Anticommuting sets for a cluster–Ising model on an infinite decorated chain of four sites per cell

Each site has a spin ½ with Pauli matrices X, Y, Z, and a string is a product of these. H is the sum of h over all shifts of the site numbers by multiples of 4. Enclose the ground-state energy per cell, e₀, for
  (a) h = −2Z₂Z₄X₅Z₈ − 2Z₃X₆Z₇Z₉ − 2Z₂X₃Z₄Z₆ − 2Z₁Z₃X₄Z₅ − 3Y₁Y₄ − 3Y₂Y₃ − 3Y₂Y₅ − 3Y₃Y₄ − 3Y₃Y₆ − 3Y₄Y₅
  (b) h = −Z₂Z₄X₅Z₈ − Z₃X₆Z₇Z₉ − Z₂X₃Z₄Z₆ − Z₁Z₃X₄Z₅ + Z₁Z₄ + Z₂Z₃ + Z₂Z₅ + Z₃Z₄ + Z₃Z₆ + Z₄Z₅

Bounds are rounded outwards (lower ones down, upper ones up). Percentages come from the rounded numbers as printed.

(a) Giving each term its own lowest eigenvalue, e₀ ≥ −26. After averaging the state over shifts, a string and its shifts have the same mean. These terms anticommute:
  Z₂Z₄X₅Z₈ with Y₁Y₄, Y₂Y₃, Y₃Y₄, Y₇Y₈, Y₈Y₉
  Z₃X₆Z₇Z₉ with Y₂Y₃, Y₃Y₄, Y₇Y₈, Y₇Y₁₀, Y₈Y₉, Y₉Y₁₂
  Z₂X₃Z₄Z₆ with Y₁Y₄, Y₂Y₅, Y₄Y₅, Y₆Y₇, Y₆Y₉
  Z₁Z₃X₄Z₅ with Y₂Y₃, Y₂Y₅, Y₃Y₆, Y₅Y₈
  Y₂Y₅ with Z₅Z₇X₈Z₉
  Y₃Y₆ with Z₆Z₈X₉Z₁₂, Z₆X₇Z₈Z₁₀
  Y₄Y₅ with Z₅Z₇X₈Z₉
A sum Σ aP of mutually anticommuting strings squares to Σ a², so it is at least −√(Σ a²). Splitting the terms into such groups,
  −3Y₁Y₄ − 2Z₂X₃Z₄Z₆ ≥ −√(9 + 4) = −√13
  −3Y₃Y₄ − 2Z₂Z₄X₅Z₈ ≥ −√(9 + 4) = −√13
  −2Z₁Z₃X₄Z₅ − 3Y₂Y₅ ≥ −√(4 + 9) = −√13
  −2Z₃X₆Z₇Z₉ − 3Y₈Y₉ ≥ −√(4 + 9) = −√13
  −3Y₂Y₃ − 3Y₃Y₆ ≥ −6 (term by term)
and e₀ ≥ −6 − 4√13 ≥ −20.4223.

Putting a = ⟨P⟩ gives Σ⟨P⟩² ≤ 1 on any such set. These inequalities can be added with weights, even where the sets overlap. The weighted sets
  2 × {Z₁Z₃X₄Z₅, Y₂Y₅}
  1 × {Z₂X₃Z₄Z₆, Y₁Y₄}
  2 × {Z₂X₃Z₄Z₆, Y₄Y₅}
  1 × {Z₁Z₃X₄Z₅, Y₃Y₆}
  2 × {Z₂Z₄X₅Z₈, Y₂Y₃}
  1 × {Z₂Z₄X₅Z₈, Y₁Y₄}
  2 × {Z₃X₆Z₇Z₉, Y₃Y₄}
  1 × {Z₃X₆Z₇Z₉, Y₇Y₁₀}
add up to 3⟨Z₂Z₄X₅Z₈⟩² + 3⟨Z₃X₆Z₇Z₉⟩² + 3⟨Z₂X₃Z₄Z₆⟩² + 3⟨Z₁Z₃X₄Z₅⟩² + 2⟨Y₁Y₄⟩² + 2⟨Y₂Y₃⟩² + 2⟨Y₂Y₅⟩² + 2⟨Y₃Y₄⟩² + 2⟨Y₃Y₆⟩² + 2⟨Y₄Y₅⟩² ≤ 12. By Cauchy–Schwarz, with each squared coupling divided by its coefficient in that sum,
  ⟨h⟩² ≤ 12·(4/3 + 4/3 + 4/3 + 4/3 + 9/2 + 9/2 + 9/2 + 9/2 + 9/2 + 9/2) = 388,
so e₀ ≥ −2√97 ≥ −19.6978.

For an upper bound, take the uniform mixture with Y₂Y₃ = Y₁Y₄ = Y₂Y₅ = Y₃Y₆ = 1, repeated every four sites. Only products of the fixed strings have nonzero means, so ⟨Z₂Z₄X₅Z₈⟩ = ⟨Z₃X₆Z₇Z₉⟩ = ⟨Z₂X₃Z₄Z₆⟩ = ⟨Z₁Z₃X₄Z₅⟩ = 0, ⟨Y₃Y₄⟩ = ⟨Y₄Y₅⟩ = 1. This gives ⟨h⟩ = −3 − 3 − 3 − 3 − 3 − 3 = −18.

Hence −19.6978 ≤ e₀ ≤ −18, a gap of 9.4% of the trial energy's depth below the spectrum's mean (at 0). A ring of 12 sites gives −18.462 (uncertified).

(b) Term by term, e₀ ≥ −10. These terms anticommute:
  Z₂Z₄X₅Z₈ with Z₂Z₅, Z₄Z₅, Z₅Z₈
  Z₃X₆Z₇Z₉ with Z₃Z₆, Z₆Z₇, Z₆Z₉
  Z₂X₃Z₄Z₆ with Z₂Z₃, Z₃Z₄, Z₃Z₆
  Z₁Z₃X₄Z₅ with Z₁Z₄, Z₃Z₄, Z₄Z₅
Grouping the terms,
  Z₁Z₄ − Z₁Z₃X₄Z₅ ≥ −√(1 + 1) = −√2
  Z₃Z₄ − Z₂X₃Z₄Z₆ ≥ −√(1 + 1) = −√2
  Z₂Z₅ − Z₂Z₄X₅Z₈ ≥ −√(1 + 1) = −√2
  Z₃Z₆ − Z₃X₆Z₇Z₉ ≥ −√(1 + 1) = −√2
  Z₂Z₃ + Z₄Z₅ ≥ −2 (term by term)
and e₀ ≥ −2 − 4√2 ≥ −7.6569.

The weighted sets
  2 × {Z₁Z₃X₄Z₅, Z₁Z₄}
  1 × {Z₁Z₃X₄Z₅, Z₃Z₄}
  2 × {Z₂X₃Z₄Z₆, Z₂Z₃}
  1 × {Z₂X₃Z₄Z₆, Z₃Z₄}
  1 × {Z₂Z₄X₅Z₈, Z₂Z₅}
  2 × {Z₂Z₄X₅Z₈, Z₄Z₅}
  2 × {Z₃X₆Z₇Z₉, Z₃Z₆}
  1 × {Z₃X₆Z₇Z₉, Z₆Z₉}
add up to 3⟨Z₂Z₄X₅Z₈⟩² + 3⟨Z₃X₆Z₇Z₉⟩² + 3⟨Z₂X₃Z₄Z₆⟩² + 3⟨Z₁Z₃X₄Z₅⟩² + 2⟨Z₁Z₄⟩² + 2⟨Z₂Z₃⟩² + 2⟨Z₂Z₅⟩² + 2⟨Z₃Z₄⟩² + 2⟨Z₃Z₆⟩² + 2⟨Z₄Z₅⟩² ≤ 12. By Cauchy–Schwarz,
  ⟨h⟩² ≤ 12·(1/3 + 1/3 + 1/3 + 1/3 + 1/2 + 1/2 + 1/2 + 1/2 + 1/2 + 1/2) = 52,
so e₀ ≥ −2√13 ≥ −7.2112.

For an upper bound, take these blocks side by side (unnormalized, with Z = 1 on ↑), repeated every four sites:
  |↑↑⟩ + 7|↓↑⟩ − |↓↓⟩ on sites 2 and 5, with ⟨Z₂⟩ = −49/51, ⟨Z₅⟩ = 49/51, ⟨X₂Z₅⟩ = ⟨Z₂X₅⟩ = 14/51, ⟨Z₂Z₅⟩ = −47/51
  |↑↑⟩ + 7|↑↓⟩ − |↓↓⟩ on sites 3 and 4, with ⟨Z₃⟩ = 49/51, ⟨Z₄⟩ = −49/51, ⟨X₃Z₄⟩ = ⟨Z₃X₄⟩ = 14/51, ⟨Z₃Z₄⟩ = −47/51
A term's mean is the product of its parts' means in the blocks. This gives ⟨h⟩ = −(14/51)·(−49/51)·(−49/51) − (49/51)·(14/51)·(49/51) − (−49/51)·(14/51)·(−49/51) − (49/51)·(14/51)·(49/51) + (49/51)·(−49/51) + (−49/51)·(49/51) − 47/51 − 47/51 + (49/51)·(−49/51) + (−49/51)·(49/51) ≤ −6.5491.

Hence −7.2112 ≤ e₀ ≤ −6.5491, a gap of 10% of the trial energy's depth below the spectrum's mean (at 0). A ring of 12 sites gives −6.677.